Three different atoms in a one-dimensional trap

Atoms A, B and C of masses 1, 4 and 1 move on a continuous line, each in a harmonic trap with ħ = ω = 1. Pairs repel by gδ(x − x′), with g(AB) = 3, g(AC) = 3 and g(BC) = 2. E is the third level of even parity of the internal motion, without the centre of mass's ½.

Bounds are rounded outwards (lower ones down, upper ones up). Gaps come from the printed numbers.

In mass-scaled coordinates this is a plane oscillator, where a pair of reduced mass μ makes a δ line of strength γ = g√μ: 3√(4/5) = 2.6833 for AB, 3√(1/2) = 2.1213 for AC and 2√(4/5) = 1.7889 for BC. Each ordering fills a wedge of angle φ, with cos²φ = (4/5) × (1/2)/1² = 2/5 (50.768°) for BAC, cos²φ = (4/5) × (4/5)/4² = 1/25 (78.463°) for ABC and cos²φ = (1/2) × (4/5)/1² = 2/5 (50.768°) for ACB. Free levels are 1, 3, 3, 3, 5, 5, 5, 5, …, and hard cores on all three pairs give 1 + 180°/50.768° in ACB, so 3 ≤ E ≤ 4.546.

In the free states with (2, 0), (1, 1) and (0, 2) quanta along and across AB, √π V = 2.6833 × [[1, 0, 0], [0, 0, 0], [0, 0, 1/2]] + 2.1213 × [[17/50, 0.0693, 9/25], [0.0693, 18/25, 0.2771], [9/25, 0.2771, 11/25]] + 1.7889 × [[0.4624, 0.1219, 0.0576], [0.1219, 0.1152, −0.2605], [0.0576, −0.2605, 0.9224]] ≈ [[4.232, 0.365, 0.867], [0.365, 1.733, 0.122], [0.867, 0.122, 3.925]], with eigenvalues 1.681, 3.211 and 4.998, so first order estimates 3 + 3.211/√π = 4.812, beyond even the hard-core value.

Weinstein weakens each line by letting it act on only n Hermite modes. With G their free resolvent, each negative eigenvalue of 1/γ + G(ε) is a level lifted above ε. Take ε = 3.32 and the mode exp(−x²/2), which leaves 2.82 for the motion across. On one line G = Γ(−1.16)/2Γ(−0.66) = −0.7603. Between lines √π G = Σⱼ C(2j, j) 4⁻ʲ cos²ʲφ/(2j + 1 − ε):
AB and AC: −1/2.32 − (1/5)/0.32 + (3/50)/1.68 + (1/50)/3.68 + (7/1000)/5.68 + …, so the whole series gives G = −0.5716
AB and BC: −1/2.32 − (1/50)/0.32 + (3/5000)/1.68 + 2.00×10⁻⁵/3.68 + 7.00×10⁻⁷/5.68 + …, so G = −0.2782
AC and BC: −1/2.32 − (1/5)/0.32 + (3/50)/1.68 + (1/50)/3.68 + (7/1000)/5.68 + …, so G = −0.5716.
On AB, AC and BC, 1/γ + G = [[0.3727 − 0.7603, −0.5716, −0.2782], [−0.5716, 0.4714 − 0.7603, −0.5716], [−0.2782, −0.5716, 0.5590 − 0.7603]], with eigenvalues −1.26, −0.021 and 0.399. Of four free levels under 3.32, two can stay, so E ≥ 3.32. At 3.37, [[−0.258, −0.518, −0.268], [−0.518, −0.160, −0.518], [−0.268, −0.518, −0.072]] lifts one of four, too few.

Rayleigh–Ritz with polynomials in each wedge's polar coordinates gives upper bounds. Gaps are relative to the shift from 3, about 0.972.
n | trial functions | lower | upper | gap | time
1 | hard cores | 3.32 | 4.55 | 127% | 90 ms
2 | 19 | 3.966 | 4.042 | 7.8% | 70 ms
4 | 61 | 3.972149 | 3.972242 | 0.0096% | 90 ms
8 | 127 | 3.9722270 | 3.9722323 | 0.00055% | 0.13 s
16 | 271 | 3.97223139 | 3.97223216 | 7.9×10⁻⁵% | 0.26 s
So 3.97223139 ≤ E ≤ 3.97223216. Eight modes give 3.586 without AB (whose trial ⟨V⟩ is 0.244), 3.968 without AC (whose trial ⟨V⟩ is 0.005) and 3.688 without BC (whose trial ⟨V⟩ is 0.204).

The same methods enclose the other low levels of this symmetry.
level | free | bounds (lower at n = 8) | all cores hard
lowest | 1 | [2.6300, 2.6315] | 1 + 180°/78.463° ≈ 3.294 in ABC
second | 3 | [3.57730, 3.57743] | 1 + 180°/50.768° ≈ 4.546 in BAC
fourth | 3 | [4.4963, 4.5007] | 3 + 180°/78.463° ≈ 5.294 in ABC
fifth | 5 | [5.181102, 5.181104] | 1 + 360°/78.463° ≈ 5.588 in ABC
sixth | 5 | [5.51307, 5.51339] | 3 + 180°/50.768° ≈ 6.546 in BAC

Scaling all couplings:
g(AB), g(AC), g(BC) | lower at n = 16 | upper
0.3, 0.3, 0.2 | 3.1692094 | 3.1692096
1.5, 1.5, 1 | 3.6503384 | 3.6503401
6, 6, 4 | 4.2400923 | 4.2400927
30, 30, 20 | 4.4886033 | 4.4886037